The mixture A₆B in a one-dimensional trap, with contact forces

Six bosons A of mass 1 and one particle B of mass 1 move in ℝ, each with p²/2m + ½mx² (ħ = ω = 1). A pair at distance r has V = 0 for AA and V = 0.1δ(r) for AB. E is the ground-state energy.

Bounds, including those on the pairs' levels, are rounded outwards (lower ones down, upper ones up). The gap and percentages come from the printed numbers.

The total mass is 6 + 1 = 7. Post's identity makes H − 1/2 a sum of pair terms ½wp² + ½kr² + V, with k = mm′/7 and w = (m + m′)²/(7mm′). For gδ(r) the lowest level is η√(wk), where 2Γ(¾ − η/2)/Γ(¼ − η/2) = −γ and γ = g/(w³k)^¼.
pair | number | k | w | √(wk) | γ | η | level ≥
AA | 15 | 1/7 | 4/7 | 0.2857 | 0 | 0.5000 | 0.1428
AB | 6 | 1/7 | 4/7 | 0.2857 | 0.2475 | 0.6269 | 0.1791
So E ≥ 0.5 + 15 × 0.1428 + 6 × 0.1791 = 3.7166.

The internal kinetic energy of A₆ can be reshared, since any normalized mix of pᵢ − P/N, pⱼ − P′/N′ and two species' relative momentum is conjugate to r, with P and P′ their total momenta. A share s from N bosons of total mass M gives like pairs w = 4s/M, and n unlike pairs √w = Σ√(s(N − 1)²/Mn) + √((M + M′)²/7MM′n). A gives 0.88 (was 6/7) to AA and 0.12 (was 1/7) to AB (4 ms to optimize).
pair | w, rounded down | √(wk) | γ | η | level ≥
AA | 0.88 × 2/3 ≥ 0.58666 | 0.2895 | 0 | 0.5000 | 0.1447
AB | [√(0.12 × 25/36) + √(7/36)]² ≥ 0.53236 | 0.2758 | 0.2610 | 0.6332 | 0.1746
Now E ≥ 0.5 + 15 × 0.1447 + 6 × 0.1746 = 3.7181.

From above take exp(−½Σar²), with a = 0.14 for AA and 0.12 for AB. A pair has ⟨r²⟩ = (1/2)R and ⟨δ⟩ = 1/√(πR), where R is its resistance in a network of conductances a. Modes within A have stiffness 6 × 0.14 + 1 × 0.12 = 0.96. Energies are rounded up.
pair | R | (1/4)a(1/m + 1/m′) | (1/4)kR | ⟨V⟩ | all such pairs
AA | 2/0.96 ≈ 2.0833 | 0.07000 | 0.07441 | 0 | 2.16615
AB | (5/6)/0.96 + 1/0.7200 ≈ 2.257 | 0.06000 | 0.08061 | 0.03756 | 1.06902
With the centre of mass, E ≤ 3.7352.

So 3.7181 ≤ E ≤ 3.7352. The gap 0.0171 is 7.6% of the trial state's Σ|⟨V⟩| = 0.225, and resharing closed 8% of Post's. Gaussians of the unrounded widths overshoot the reshared levels by totals of 0.0017 for AA and 0.0152 for AB, leaving 0.0002 for the trial state's extra kinetic energy and rounding.

Changing only AB gives:
V for AB | A's share to AB | Post | reshared | upper
−0.1δ(r) | 0.19 | 3.234 | 3.239 | 3.256
0.05δ(r) | 0.13 | 3.612 | 3.613 | 3.620
0.2δ(r) | 0.12 | 3.896 | 3.897 | 3.959